Heisenberg triangular-lattice fragment of six spins with a staggered mode

With Pauli matrices X, Y, Z, and no cut-off on the quanta, whose energy is the unit,
H = h + a†a + gV(a + a†), g = 0.2,
h = 0.5(X₁X₂ + Y₁Y₂ + Z₁Z₂ + X₁X₆ + Y₁Y₆ + Z₁Z₆ + X₂X₃ + Y₂Y₃ + Z₂Z₃ + X₂X₅ + Y₂Y₅ + Z₂Z₅ + X₂X₆ + Y₂Y₆ + Z₂Z₆ + X₃X₄ + Y₃Y₄ + Z₃Z₄ + X₃X₅ + Y₃Y₅ + Z₃Z₅ + X₄X₅ + Y₄Y₅ + Z₄Z₅ + X₅X₆ + Y₅Y₆ + Z₅Z₆),
V = Z₁ − Z₂ + Z₃ − Z₄ + Z₅ − Z₆.
Enclose the lowest energy E.

Bounds are rounded outwards (lower ones down, upper ones up). Gaps come from the printed numbers.

h has the lowest level −5.417. With |A|² = A†A, dropping |a + gV|² leaves h − 0.04V² ≥ −6.206, where
V² = 6 − 2(Z₁Z₂ − Z₁Z₃ + Z₁Z₄ − Z₁Z₅ + Z₁Z₆ + Z₂Z₃ − Z₂Z₄ + Z₂Z₅ − Z₂Z₆ + Z₃Z₄ − Z₃Z₅ + Z₃Z₆ + Z₄Z₅ − Z₄Z₆ + Z₅Z₆).
The bound ignores the commutators
C = [h, V] = 2i(X₁Y₂ − Y₁X₂ + X₁Y₆ − Y₁X₆ − X₂Y₃ + Y₂X₃ − X₂Y₅ + Y₂X₅ + X₃Y₄ − Y₃X₄ − X₄Y₅ + Y₄X₅ + X₅Y₆ − Y₅X₆),
D = [V, C] = −8(X₁X₂ + Y₁Y₂ + X₁X₆ + Y₁Y₆ + X₂X₃ + Y₂Y₃ + X₂X₅ + Y₂Y₅ + X₃X₄ + Y₃Y₄ + X₄X₅ + Y₄Y₅ + X₅X₆ + Y₅Y₆),
C†C = 56 − 8(Z₁Z₂ − X₁X₃ − Y₁Y₃ + Z₁Z₆ + Z₂Z₃ + Z₂Z₅ + Z₃Z₄ + Z₄Z₅ − X₄X₆ − Y₄Y₆ + Z₅Z₆) + 16(X₁X₅ + Y₁Y₅ + X₂X₄ + Y₂Y₄ + X₂X₆ + Y₂Y₆ + X₃X₅ + Y₃Y₅) + 8(X₁Y₂X₃Y₄ − X₁Y₂Y₃X₄ − Y₁X₂X₃Y₄ + Y₁X₂Y₃X₄ − X₁X₂Y₃Y₆ + X₁Y₂X₃Y₆ + Y₁X₂Y₃X₆ − Y₁Y₂X₃X₆ − X₁Y₂X₄Y₅ + X₁Y₂Y₄X₅ + Y₁X₂X₄Y₅ − Y₁X₂Y₄X₅ − X₁X₂Y₅Y₆ − X₁Y₂Y₅X₆ − Y₁X₂X₅Y₆ − Y₁Y₂X₅X₆ + X₁X₃Y₄Y₆ − X₁Y₃X₄Y₆ − Y₁X₃Y₄X₆ + Y₁Y₃X₄X₆ − X₁X₄Y₅Y₆ + X₁Y₄X₅Y₆ + Y₁X₄Y₅X₆ − Y₁Y₄X₅X₆ − X₂X₃Y₄Y₅ − X₂Y₃Y₄X₅ − Y₂X₃X₄Y₅ − Y₂Y₃X₄X₅ − X₂Y₃X₅Y₆ + X₂Y₃Y₅X₆ + Y₂X₃X₅Y₆ − Y₂X₃Y₅X₆ + X₃Y₄X₅Y₆ − X₃Y₄Y₅X₆ − Y₃X₄X₅Y₆ + Y₃X₄Y₅X₆) + 16(X₁Y₂X₅Y₆ + Y₁X₂Y₅X₆ + X₂Y₃X₄Y₅ + Y₂X₃Y₄X₅).

Eigenstates have ⟨[H, Va]⟩ = ⟨(C − V)a − gV²⟩ = 0. Adding cg times this and its adjoint turns the square into |a + g(1 − c)V − gcC|², and leaves h − g²[(1 + c²)V² − c(1 − c)D + c²C†C]. Its lowest level, a lower bound on E for any c, is at least −6.022 at c = 0.1, −5.972 at 0.15, −5.949 at 0.2, −5.954 at 0.25 and −5.985 at 0.3 (near the best of eleven values tried, 30 ms in all). For c = 0.2 the operator is
h − 0.0416V² + 0.0064D − 0.0016C†C.

The adiabatic bound works with the coordinate q = (a + a†)/2 instead. The zero-point energy of an oscillator of frequency κ gives a†a ≥ (1 − κ²)q² − (1 − κ)/2, and what is left can be minimized at each q. The lowest level of h + 0.4qV is concave in q, so it lies above its chords, and its slope is at most 2.4 in size. At q = 0, ±0.2, …, ±1.4 it is at least −5.418, −5.484, −5.662, −5.916, −6.219, −6.554, −6.914, −7.291. With κ = 0.3 the worst piece is −4.879 − 1.675q + 0.91q² − 0.35, at q ≈ 0.920, so E ≥ −6.000. A finer and wider grid gives −5.997 at κ = 0.3, and a coherent state at q = 0.8 gives E ≤ −5.578.

Ritz gives −5.664 with 1 quantum, −5.740 with 2, −5.7785 with 4 and −5.7813510 with 8. From below, E ≥ x if every 64×64 pivot Fₙ = h + n − x − (n + 1)g²VFₙ₊₁⁻¹V is positive, where a completed square shows Fₙ ≥ n/2 for large n. With that and Ritz at 19 quanta, E is in [−5.7813532, −5.7813531] (0.1 s). Relative to the shift from h's level (≈ 0.364) the gaps are 117% (square), 46% (commutator) and 59% (adiabatic).

uncertified means | h | V² | D | C†C
lowest level at c = 0 | −5.33 | 21.81 | 60.17 | 55.69
at c = 0.2 | −5.29 | 22.65 | 58.30 | 53.27
Ritz state, with ⟨a†a⟩ ≈ 0.36 | −5.10 | 21.98 | 55.72 | 82.38

As g varies, with the lower bounds on the left:
g | square | commutator (c) | adiabatic (κ) | E | coherent state
0.05 | −5.462 | −5.445 (0.2) | −5.447 (0.95) | [−5.434, −5.433] | −5.417
0.1 | −5.599 | −5.531 (0.2) | −5.533 (0.8) | [−5.488, −5.487] | −5.417
0.15 | −5.840 | −5.689 (0.2) | −5.697 (0.55) | [−5.591, −5.590] | −5.417
0.2 | −6.206 | −5.949 (0.2) | −5.997 (0.3) | [−5.782, −5.781] | −5.578
0.3 | −7.418 | −7.023 (0.15) | −7.251 (0.1) | [−6.822, −6.821] | −6.774
0.4 | −9.430 | −9.082 (0.1) | −9.437 (0.05) | [−8.967, −8.966] | −8.947